Two-electron density-matrix bounds for ClPF, (5e, 4o)

The model geometry is Cs, with these bond lengths in Å: P–F 1.61; P–Cl 2.05. Angle: Cl–P–F 101°. H is the Coulomb Hamiltonian of 5 electrons in the 4 natural orbitals of a ²A″ CASSCF/def2-TZVP solution, with 18 inner orbitals (14 a′, 4 a″) kept full. This finite model is defined by its integrals in double precision, and its lower bounds say nothing about the continuum.

Orbitals (Cs labels; main atomic weights; outer means beyond the valence shells):
1 (a′): σ(P–Cl); Cl 3p 66%, P 3p 21%
2 (a′): on P; P 3s 69%, P 3p 24%
3 (a″): P 3pπ
4 (a′): partly outer P d

The determinant Φ with occupations |2210⟩ and unpaired spins up lies at −899.7718 hartree. E is H's lowest doublet eigenvalue, in millihartree (mEh) from there, and −E will be called the correlation energy. How closely does each positivity condition bound E, and what does it forbid?

Energy bounds are rounded outwards (lower ones down, upper ones up). The gaps and percentages that follow come from the printed numbers, and are rounded up where marked ≤.

⟨H⟩ is linear in the one- and two-electron density matrices (the moments), so its minimum under conditions that every state obeys is a lower bound, here certified in interval arithmetic. The minimizing moments are called the optimum. With annihilators a, occupations n = a†a and their total N, ⟨B†B⟩ ≥ 0 for any linear combination B of monomials aa (D), a†a† (Q) or a†a (G). With S_z = S = 1/2, the sum rules are ⟨X(N↑ − 3)⟩ = ⟨X(N↓ − 2)⟩ = ⟨XS₊⟩ = 0 for X = 1 or a†a. They fix 3 ↑↑, 6 ↑↓ and 1 ↓↓ electron pairs, and 0, 2 and 1 hole pairs. The 114 distinct moments fill blocks of these sizes.
operators | A′ | A″
D, Q, ΔS_z = 0 | 10 | 6
D, Q, ΔS_z = ±1 | 3 | 3
G, ΔS_z = 0 | 20 | 12
G, ΔS_z = ±1 | 10 | 6

H couples Φ by V = 78 mEh to a function with occupations |2111⟩ that lies Δ = 612 above it, so those two alone reach about Δ/2 − √(V² + Δ²/4) = −9.8. Full CI (9 ²A″ functions) gives a state Ψ with the leading weights |2210⟩ 0.975, |2111⟩ 0.017, |2012⟩ 0.0071, |1211⟩ 0.00023, |0212⟩ 0.00022, |1112⟩ 0.00020 and occupations 1.999, 1.969, 1.000, 0.032. Ψ proves E ≤ −18.4614 and is numerically exact, so a lower bound's gap to that is its own slack.

In the ladder, Pauli caps each spin orbital at one electron. An eigenvalue is the least value of a condition's mean square over B with coefficients of norm 1, and the last column has those below −10⁻⁵ of the next two conditions, at each optimum.
conditions | E ≥ | gap | gap over −E | seconds | eigenvalues
D | −1090 | 1071.5386 | 5804% | 0.01 | Q −1.5, G −3.8
D+Pauli | −597 | 578.5386 | 3134% | 0.01 | Q −0.96, G −2.1
DQ | −19.041 | 0.5796 | 3.1% | 0.02 | G −0.0044
DG | −18.810 | 0.3486 | 1.9% | 0.03 | Q −0.0028
DQG | −18.4615 | 0.0001 | ≤ 0.00055% | 0.03 | –

D alone lets orbital 1 [σ(P–Cl)] hold 2.49 electrons, and Pauli closes 46% of the D gap.

The D+Pauli optimum violates Q, for example on orbital 1 [σ(P–Cl)]. For B = a†₁↑a†₁↓, B†B = (1−n₁↑)(1−n₁↓) = 1 − n₁↑ − n₁↓ + n₁↑n₁↓ has the rounded mean 0.000 in Ψ, but −0.958 in that optimum. In all, Q closes 99.9% of the D+Pauli gap. Imposing this inequality alone gives E ≥ −346, or 43% of the gain from Q.

The DQ optimum violates G, for example on orbitals 1 [σ(P–Cl)], 2 [on P], 3 [P 3pπ] and 4 [partly outer P d]. Take B₁ = a†₄↑a₃↑, B₂ = a†₂↓a₃↓ and B₃ = a†₁↓a₃↓.
rounded mean of | Ψ | DQ
B₁†B₁ = n₃↑(1−n₄↑) = n₃↑ − n₃↑n₄↑ | 0.9783 | 0.9784
B₂†B₂ = (1−n₂↓)n₃↓ = n₃↓ − n₂↓n₃↓ | 0.0112 | 0.0122
B₃†B₃ = (1−n₁↓)n₃↓ = n₃↓ − n₁↓n₃↓ | 0.0002 | 0.0012
B₁†B₂ = a†₃↑a₄↑a†₂↓a₃↓ = a†₂↓a†₃↑a₄↑a₃↓ | −0.1044 | −0.1030
B₁†B₃ = a†₃↑a₄↑a†₁↓a₃↓ = a†₁↓a†₃↑a₄↑a₃↓ | 0.0121 | 0.0195
B₂†B₃ = −n₃↓a†₁↓a₂↓ | −0.0013 | 0.0014
For B = B₁ + 6B₂ − 7B₃, the last column gives ⟨B†B⟩ = 0.9784 + 36×0.0122 + 49×0.0012 − 12×0.1030 − 14×0.0195 − 84×0.0014 = −0.1502, against 0.0783 in Ψ. In all, G closes 99.98% of the DQ gap. Imposing this 3×3 block alone gives E ≥ −18.886, or 27% of the gain from G.

The DG optimum violates Q, for example on orbitals 1 [σ(P–Cl)], 2 [on P] and 4 [partly outer P d]. Take B₁ = a†₄↑a†₄↓, B₂ = a†₂↑a†₂↓ and B₃ = a†₁↑a†₁↓.
rounded mean of | Ψ | DG
B₁†B₁ = (1−n₄↑)(1−n₄↓) = 1 − n₄↑ − n₄↓ + n₄↑n₄↓ | 0.9755 | 0.9749
B₂†B₂ = (1−n₂↑)(1−n₂↓) = 1 − n₂↑ − n₂↓ + n₂↑n₂↓ | 0.0071 | 0.0069
B₃†B₃ = (1−n₁↑)(1−n₁↓) = 1 − n₁↑ − n₁↓ + n₁↑n₁↓ | 0.0002 | 0.0001
B₁†B₂ = a₄↓a₄↑a†₂↑a†₂↓ = a†₂↑a†₂↓a₄↓a₄↑ | −0.0835 | −0.0842
B₁†B₃ = a₄↓a₄↑a†₁↑a†₁↓ = a†₁↑a†₁↓a₄↓a₄↑ | −0.0146 | −0.0233
B₂†B₃ = a₂↓a₂↑a†₁↑a†₁↓ = a†₁↑a†₁↓a₂↓a₂↑ | 0.0012 | −0.0002
For B = B₁ + 7B₂ + 7B₃, the last column gives ⟨B†B⟩ = 0.9749 + 49×0.0069 + 49×0.0001 − 14×0.0842 − 14×0.0233 − 98×0.0002 = −0.2067, against 0.0774 in Ψ. In all, Q closes 99.97% of the DG gap. Imposing this 3×3 block alone gives E ≥ −18.5033, or 88% of the gain from Q. All of Q on these 3 orbitals gives E ≥ −18.4674, or 98% of that gain.

The optima's moments, here and above, are uncertified. In this selection, n with no arrow counts both spins, and S is an orbital's spin.
rounded mean of | Ψ | DQG | DQ
n₁ | 1.999 | 1.999 | 1.998
n₂ | 1.969 | 1.969 | 1.968
n₃ | 1.000 | 1.000 | 1.002
n₄ | 0.032 | 0.032 | 0.032
a†₄↑a†₄↓a₂↓a₂↑ | −0.083 | −0.083 | −0.085
a†₄↑a†₄↓a₁↓a₁↑ | −0.015 | −0.015 | −0.023
S₃·S₄ | −0.008 | −0.008 | −0.008
S₂·S₃ | −0.008 | −0.008 | −0.008

So −18.4615 ≤ E ≤ −18.4614.